NHe⁷⁺ at a bond length of 0.16: a two-sided bound from Temple's inequality, with a James–Coolidge function

Electrons 1 and 2 move around two fixed nuclei on the z axis: A, of charge 7, at z = −0.08, and B, of charge 2, at z = 0.08. Electron 1's distances from them are a₁ and b₁, electron 2's are a₂ and b₂, u is the distance between the electrons, and ∇ acts on the coordinates of both. E is the ground-state energy. In atomic units, without the constant Coulomb energy between A and B,
  H = −∇²/2 + V, with V = −7/a₁ − 7/a₂ − 2/b₁ − 2/b₂ + 1/u.
The task is to bound E from both sides, without a basis set. Proved bounds are rounded outwards at each step, starting from unrounded values, and the window comes from the printed bounds.

Use the prolate spheroidal coordinates λ₁ = (a₁ + b₁)/0.16 and μ₁ = (a₁ − b₁)/0.16, let p₁ = λ₁² − μ₁², and likewise for electron 2, so that V = 1/u − 225λ₁/(2p₁) − 225λ₂/(2p₂) + 125μ₁/(2p₁) + 125μ₂/(2p₂). The ground state is unique and positive, so it is a function of λ₁, μ₁, λ₂, μ₂ and u that is symmetric in 1 and 2. With Δ = ∇²,
  |∇λ₁|² = 625(λ₁² − 1)/(4p₁), |∇μ₁|² = 625(1 − μ₁²)/(4p₁), |∇u|² = 2, Δλ₁ = 625λ₁/(2p₁), Δμ₁ = −625μ₁/(2p₁), Δu = 4/u,
  ∇λ₁·∇u = (λ₁(p₁ − λ₂² − μ₂² + 156.25u²) + 2λ₂μ₁μ₂)/(2up₁),
  ∇μ₁·∇u = −(μ₁(−p₁ − λ₂² − μ₂² + 156.25u²) + 2λ₁λ₂μ₂)/(2up₁),
and likewise with 1 and 2 exchanged. The other products of gradients are 0.

Let E₁ be the next level among states of this form. On these states (H − E)(H − E₁) ≥ 0, as no level lies between. For a trial state with mean ⟨H⟩ < E₁ and variance σ² = ⟨H²⟩ − ⟨H⟩², that gives
  ⟨H⟩ − σ²/(E₁ − ⟨H⟩) ≤ E ≤ ⟨H⟩ (Temple's inequality).
E₁ may be replaced by a proved lower bound that is still above ⟨H⟩, but not by a variational estimate, which is too high. So first bound E₁ from below.

Leaving out the repulsion can only lower each level, and leaves sums of two orbital energies. The two orbitals have opposite angular momenta about the axis, and a larger angular momentum costs more. The lowest such state of this form is 1σ², and every other is at least as high as 1σ2σ or 1π².

To bound the orbital energies from below, let T = (k² − ∇²)/2 for one electron, and let −U be its attraction to the nuclei. By the Birman–Schwinger principle, it has as many levels below −k²/2 as kT⁻¹U has eigenvalues above k. For one nucleus of charge Z, that operator's eigenvalues are Z/n, and its eigenfunctions are the Sturmians of shell n, which are hydrogen-like orbitals that all have the exponent k. Keep the shells n ≤ N on each nucleus, and raise its other eigenvalues to Z/(N + 1). The result is the constant 9/(N + 1) plus an operator of finite rank, whose eigenvalues come from the Sturmians' overlaps, such as (1 + kR) exp(−kR) for two 1s Sturmians a distance R apart. Solving for k, separately for each parity in x and y, gives these lower bounds:
  orbital | N = 1 | N = 2 | N = 3
  1σ | −35.64 | −35.15 | −35.03
  2σ | −11.38 | −10.68 | −10.61
  1π | −10.13 | −9.96 | −9.93
Those for N = 3 were verified in interval arithmetic. They give −45.64 for 1σ2σ and −19.86 for 1π², which proves E₁ ≥ −45.64.

Now take ψ = P exp(−S), with P a polynomial and S = α(λ₁ + λ₂) + β(μ₁ + μ₂). Then
  Hψ = (WP + ∇S·∇P − ΔP/2) exp(−S), with W = V + ΔS/2 − |∇S|²/2.
If every term of P has a factor 1 + u/2 or u², the pole 1/u cancels. The variance is the mean square of Hψ/ψ − ⟨H⟩, the deviation of the local energy. The tables of regions show where that is large, but do not steer the search. Each round screens the unused terms in a fixed list of 46, with rough integrals and exponents. It shortlists the three that look best and, at random, up to three that look poorer, optimizes these more accurately, and keeps whichever gives the least σ². From round 4 on, it also keeps the runner-up, not counting near-ties, if that cuts σ² by a further 12% or so. For each state that is kept, P is optimized again after S is rounded. These rounds are only computed, and the last state is then treated rigorously.

Start with S = 0.65(λ₁ + λ₂) + 0.44(μ₁ + μ₂) and P = 1 + u/2.
Then ⟨H⟩ ≈ −65.02 and σ² ≈ 17. Temple's correction is about 17/19 ≈ 0.89.

Round 1. Of five regions, which may overlap, these have the largest shares of the variance:
  region | probability | share of σ² | mean deviation there
  u < 0.2 | 28% | 45% | within ±0.5
  an electron within 0.05 of a nucleus | 9% | 52% | −3
  μ₁μ₂ > 0.4 | 15% | 22% | −3
With the parameters that minimize σ² for each shortlisted term:
  term | its coefficient | ⟨H⟩ | σ²
  u⁴(μ₁ + μ₂) | no gain (meaning under about 1%)
  (1 + u/2)(λ₁μ₁² + λ₂μ₂²) | 0.031 | −65.03 | 6.62
  u²(λ₁ + λ₂) | −0.023 | −65.02 | 17.1
  (1 + u/2)(λ₁μ₂² + λ₂μ₁²) | 0.011 | −65.05 | 6.65
  (1 + u/2)(μ₁² + μ₂²) | 0.042 | −65.06 | 3.20
Keep (1 + u/2)(μ₁² + μ₂²). Rounded, S = 0.64(λ₁ + λ₂) + 0.41(μ₁ + μ₂) and P = (1 + u/2)(1 + 0.04(μ₁² + μ₂²)).
Then ⟨H⟩ ≈ −65.06 and σ² ≈ 3.3. Temple's correction is about 3.3/19 ≈ 0.17.

Round 2. Of five regions, which may overlap, these have the largest shares of the variance:
  region | probability | share of σ² | mean deviation there
  u < 0.2 | 27% | 46% | −1.4
  an electron over 0.3 from both nuclei | 25% | 25% | 0.5
  μ₁μ₂ > 0.4 | 15% | 23% | −1.3
With the parameters that minimize σ² for each shortlisted term:
  term | its coefficient | ⟨H⟩ | σ²
  u³(μ₁³ + μ₂³) | 0.070 | −65.06 | 3.08
  u²(λ₁ + λ₂) | −0.039 | −65.07 | 2.07
  u² | −0.45 | −65.08 | 0.991
  u³ | −0.47 | −65.07 | 2.16
Keep u². Rounded, S = 0.632(λ₁ + λ₂) + 0.41(μ₁ + μ₂) and P = (1 + u/2)(1 + 0.045(μ₁² + μ₂²)) − 0.5u².
Then ⟨H⟩ ≈ −65.08 and σ² ≈ 1.0. Temple's correction is about 1.0/19 ≈ 0.053.

Round 3. Of five regions, which may overlap, these have the largest shares of the variance:
  region | probability | share of σ² | mean deviation there
  u < 0.2 | 28% | 38% | −0.1
  an electron within 0.05 of a nucleus | 9% | 27% | −0.2
  an electron over 0.3 from both nuclei | 24% | 32% | −0.3
With the parameters that minimize σ² for each shortlisted term:
  term | its coefficient | ⟨H⟩ | σ²
  u⁴ | 0.25 | −65.084 | 0.852
  μ₁μ₂(1 + u/2) | no gain
  u³ | 0.37 | −65.085 | 0.786
  (1 + u/2)(μ₁³ + μ₂³) | 0.0056 | −65.083 | 0.745
  u²(μ₁ + μ₂) | 0.037 | −65.083 | 0.954
Keep (1 + u/2)(μ₁³ + μ₂³). Rounded, S = 0.633(λ₁ + λ₂) + 0.416(μ₁ + μ₂) and P = (1 + u/2)(1 + 0.046(μ₁² + μ₂²) + 0.006(μ₁³ + μ₂³)) − 0.4u².
Then ⟨H⟩ ≈ −65.083 and σ² ≈ 0.77. Temple's correction is about 0.77/19 ≈ 0.041.

Round 4. Of five regions, which may overlap, these have the largest shares of the variance:
  region | probability | share of σ² | mean deviation there
  u < 0.2 | 28% | 51% | −0.4
  an electron within 0.05 of a nucleus | 9% | 24% | −0.1
  μ₁μ₂ > 0.4 | 16% | 29% | within ±0.05
With the parameters that minimize σ² for each shortlisted term:
  term | its coefficient | ⟨H⟩ | σ²
  u³(λ₁ + λ₂) | 0.018 | −65.084 | 0.626
  (1 + u/2)(λ₁²μ₂ + λ₂²μ₁) | no gain
  u⁴(μ₁ + μ₂) | no gain
  u³ | 0.36 | −65.084 | 0.552
  (1 + u/2)(μ₁²μ₂ + μ₁μ₂²) | −0.0021 | −65.083 | 0.725
  u⁴ | 0.25 | −65.084 | 0.614
Keep u³. Rounded, S = 0.632(λ₁ + λ₂) + 0.415(μ₁ + μ₂) and P = (1 + u/2)(1 + 0.046(μ₁² + μ₂²) + 0.005(μ₁³ + μ₂³)) − 0.65u² + 0.4u³.
Then ⟨H⟩ ≈ −65.084 and σ² ≈ 0.57. Temple's correction is about 0.57/19 ≈ 0.030.

Round 5. Of five regions, which may overlap, these have the largest shares of the variance:
  region | probability | share of σ² | mean deviation there
  u < 0.2 | 28% | 43% | within ±0.05
  an electron over 0.3 from both nuclei | 24% | 29% | within ±0.05
  μ₁μ₂ > 0.4 | 16% | 28% | 0.2
With the parameters that minimize σ² for each shortlisted term:
  term | its coefficient | ⟨H⟩ | σ²
  (1 + u/2)(λ₁²μ₁ + λ₂²μ₂) | 0.00076 | −65.085 | 0.509
  (1 + u/2)(λ₁μ₁ + λ₂μ₂) | 0.0045 | −65.086 | 0.482
  (1 + u/2)(λ₁³ + λ₂³) | no gain
  u²(μ₁ + μ₂) | 0.014 | −65.084 | 0.545
One more, within 2% of the best, is left out of the table.
Keep (1 + u/2)(λ₁μ₁ + λ₂μ₂). Rounded, S = 0.63(λ₁ + λ₂) + 0.42(μ₁ + μ₂) and P = (1 + u/2)(1 + 0.047(μ₁² + μ₂²) + 0.007(μ₁³ + μ₂³) + 0.005(λ₁μ₁ + λ₂μ₂)) − 0.66u² + 0.36u³.
Then ⟨H⟩ ≈ −65.086 and σ² ≈ 0.49. Temple's correction is about 0.49/19 ≈ 0.026.

Round 6. With the parameters that minimize σ² for each shortlisted term:
  term | its coefficient | ⟨H⟩ | σ²
  u⁴ | −0.35 | −65.086 | 0.454
  u³(μ₁³ + μ₂³) | no gain
  λ₁λ₂(1 + u/2) | −0.0013 | −65.087 | 0.440
  (1 + u/2)(λ₁²λ₂ + λ₁λ₂²) | −0.00012 | −65.087 | 0.416
  u²(μ₁³ + μ₂³) | no gain
  u²(λ₁μ₂ + λ₂μ₁) | no gain
Keep (1 + u/2)(λ₁²λ₂ + λ₁λ₂²). Rounded, S = 0.628(λ₁ + λ₂) + 0.418(μ₁ + μ₂) and P = (1 + u/2)(1 + 0.047(μ₁² + μ₂²) + 0.006(μ₁³ + μ₂³) + 0.004(λ₁μ₁ + λ₂μ₂) − 0.00013(λ₁²λ₂ + λ₁λ₂²)) − 0.7u² + 0.5u³.
Then ⟨H⟩ ≈ −65.087 and σ² ≈ 0.43. Temple's correction is about 0.43/19 ≈ 0.023.

Round 7. Of five regions, which may overlap, these have the largest shares of the variance:
  region | probability | share of σ² | mean deviation there
  u < 0.2 | 28% | 45% | within ±0.05
  an electron within 0.05 of a nucleus | 9% | 35% | within ±0.05
  an electron over 0.3 from both nuclei | 24% | 32% | within ±0.05
With the parameters that minimize σ² for each shortlisted term:
  term | its coefficient | ⟨H⟩ | σ²
  u²(μ₁ + μ₂) | no gain
  u²(λ₁μ₂² + λ₂μ₁²) | −0.0040 | −65.087 | 0.381
  u³(μ₁² + μ₂²) | −0.048 | −65.087 | 0.379
  u²(μ₁² + μ₂²) | −0.032 | −65.087 | 0.367
Keep u²(μ₁² + μ₂²). Rounded, S = 0.627(λ₁ + λ₂) + 0.418(μ₁ + μ₂) and P = (1 + u/2)(1 + 0.049(μ₁² + μ₂²) + 0.006(μ₁³ + μ₂³) + 0.004(λ₁μ₁ + λ₂μ₂) − 0.00016(λ₁²λ₂ + λ₁λ₂²)) − 0.7u² + 0.5u³ − 0.03u²(μ₁² + μ₂²).
Then ⟨H⟩ ≈ −65.087 and σ² ≈ 0.37. Temple's correction is about 0.37/19 ≈ 0.019.

Round 8. With the parameters that minimize σ² for each shortlisted term:
  term | its coefficient | ⟨H⟩ | σ²
  (1 + u/2)(λ₁²μ₁ + λ₂²μ₂) | no gain
  (1 + u/2)(λ₁² + λ₂²) | no gain
  (1 + u/2)(λ₁λ₂μ₁ + λ₁λ₂μ₂) | −0.00076 | −65.087 | 0.336
  u²(λ₁²μ₁ + λ₂²μ₂) | −0.00068 | −65.087 | 0.363
Two more, within 2% of the best, are left out of the table.
Keep (1 + u/2)(λ₁λ₂μ₁ + λ₁λ₂μ₂). Rounded, S = 0.627(λ₁ + λ₂) + 0.418(μ₁ + μ₂) and P = (1 + u/2)(1 + 0.05(μ₁² + μ₂²) + 0.0062(μ₁³ + μ₂³) + 0.007(λ₁μ₁ + λ₂μ₂) − 0.00019(λ₁²λ₂ + λ₁λ₂²) − 0.0008(λ₁λ₂μ₁ + λ₁λ₂μ₂)) − 0.7u² + 0.5u³ − 0.04u²(μ₁² + μ₂²).
Then ⟨H⟩ ≈ −65.087 and σ² ≈ 0.34. Temple's correction is about 0.34/19 ≈ 0.018.

Round 9. Of five regions, which may overlap, these have the largest shares of the variance:
  region | probability | share of σ² | mean deviation there
  u < 0.2 | 28% | 49% | within ±0.05
  an electron over 0.3 from both nuclei | 24% | 29% | −0.1
  μ₁μ₂ > 0.4 | 15% | 32% | 0.2
With the parameters that minimize σ² for each shortlisted term:
  term | its coefficient | ⟨H⟩ | σ²
  u⁴ | −0.29 | −65.087 | 0.316
  (1 + u/2)(λ₁²μ₁ + λ₂²μ₂) | no gain
  u²(λ₁ + λ₂) | 0.029 | −65.087 | 0.303
  u³(λ₁μ₁ + λ₂μ₂) | no gain
  λ₁λ₂u² | 0.0043 | −65.087 | 0.314
Keep u²(λ₁ + λ₂). Rounded, S = 0.627(λ₁ + λ₂) + 0.418(μ₁ + μ₂) and P = (1 + u/2)(1 + 0.05(μ₁² + μ₂²) + 0.0063(μ₁³ + μ₂³) + 0.007(λ₁μ₁ + λ₂μ₂) − 0.00027(λ₁²λ₂ + λ₁λ₂²) − 0.0008(λ₁λ₂μ₁ + λ₁λ₂μ₂)) − 0.75u² + 0.26u³ − 0.033u²(μ₁² + μ₂²) + 0.029u²(λ₁ + λ₂).
Then ⟨H⟩ ≈ −65.087 and σ² ≈ 0.31. Temple's correction is about 0.31/19 ≈ 0.016.

Round 10. With the parameters that minimize σ² for each shortlisted term:
  term | its coefficient | ⟨H⟩ | σ²
  (1 + u/2)(λ₁²μ₁ + λ₂²μ₂) | no gain
  μ₁μ₂u² | −0.042 | −65.088 | 0.284
  u⁴ | −0.33 | −65.088 | 0.277
  u³(μ₁³ + μ₂³) | no gain
  u³(λ₁ + λ₂) | −0.023 | −65.088 | 0.286
Keep u⁴. Rounded, S = 0.627(λ₁ + λ₂) + 0.418(μ₁ + μ₂) and P = (1 + u/2)(1 + 0.049(μ₁² + μ₂²) + 0.006(μ₁³ + μ₂³) + 0.007(λ₁μ₁ + λ₂μ₂) − 0.00027(λ₁²λ₂ + λ₁λ₂²) − 0.0008(λ₁λ₂μ₁ + λ₁λ₂μ₂)) − 0.87u² + 0.6u³ − 0.03u²(μ₁² + μ₂²) + 0.032u²(λ₁ + λ₂) − 0.3u⁴.
Then ⟨H⟩ ≈ −65.088 and σ² ≈ 0.28. Temple's correction is about 0.28/19 ≈ 0.015.

Round 11. Of five regions, which may overlap, these have the largest shares of the variance:
  region | probability | share of σ² | mean deviation there
  u < 0.2 | 28% | 46% | 0.1
  an electron within 0.05 of a nucleus | 9% | 34% | 0.1
  μ₁μ₂ > 0.4 | 15% | 31% | 0.2
With the parameters that minimize σ² for each shortlisted term:
  term | its coefficient | ⟨H⟩ | σ²
  λ₁λ₂u² | 0.0061 | −65.088 | 0.257
  u²(λ₁²μ₂ + λ₂²μ₁) | no gain
Two more, within 2% of the best, are left out of the table.
Keep λ₁λ₂u². Rounded, S = 0.626(λ₁ + λ₂) + 0.417(μ₁ + μ₂) and P = (1 + u/2)(1 + 0.049(μ₁² + μ₂²) + 0.006(μ₁³ + μ₂³) + 0.007(λ₁μ₁ + λ₂μ₂) − 0.00035(λ₁²λ₂ + λ₁λ₂²) − 0.0008(λ₁λ₂μ₁ + λ₁λ₂μ₂)) − 0.86u² + 0.8u³ − 0.03u²(μ₁² + μ₂²) + 0.012u²(λ₁ + λ₂) − 0.49u⁴ + 0.006λ₁λ₂u².
Then ⟨H⟩ ≈ −65.087 and σ² ≈ 0.27. Temple's correction is about 0.27/19 ≈ 0.014.

Round 12. With the parameters that minimize σ² for each shortlisted term:
  term | its coefficient | ⟨H⟩ | σ²
  u³(μ₁³ + μ₂³) | no gain
  μ₁μ₂(1 + u/2) | −0.0037 | −65.088 | 0.238
  (1 + u/2)(μ₁ + μ₂) | 0.030 | −65.088 | 0.248
Two more, within 2% of the best, are left out of the table.
Keep μ₁μ₂(1 + u/2). Rounded, S = 0.625(λ₁ + λ₂) + 0.418(μ₁ + μ₂) and P = (1 + u/2)(1 + 0.05(μ₁² + μ₂²) + 0.006(μ₁³ + μ₂³) + 0.007(λ₁μ₁ + λ₂μ₂) − 0.00038(λ₁²λ₂ + λ₁λ₂²) − 0.0008(λ₁λ₂μ₁ + λ₁λ₂μ₂) − 0.004μ₁μ₂) − 0.9u² + 0.86u³ − 0.04u²(μ₁² + μ₂²) + 0.017u²(λ₁ + λ₂) − 0.53u⁴ + 0.006λ₁λ₂u².
Then ⟨H⟩ ≈ −65.087 and σ² ≈ 0.24. Temple's correction is about 0.24/19 ≈ 0.013.
One more round still finds a gain, but only 12 rounds were planned, so stop here.

For the last state kept, Neumann's expansion of 1/u reduces the integrals to one dimension, where they were enclosed in interval arithmetic. One term of (Hψ)² has a factor 1/u², which that expansion can't treat. It is the square of a vector's component along the line between the electrons, and where they are close it was bounded by the whole vector's square, which adds a little to the variance. The result is ⟨H⟩ ≈ −65.08734 and σ² ≤ 0.246. Temple's correction is at most 0.246/19.4 ≤ 0.0127, which proves −65.1001 ≤ E ≤ −65.0873, a window of 0.013.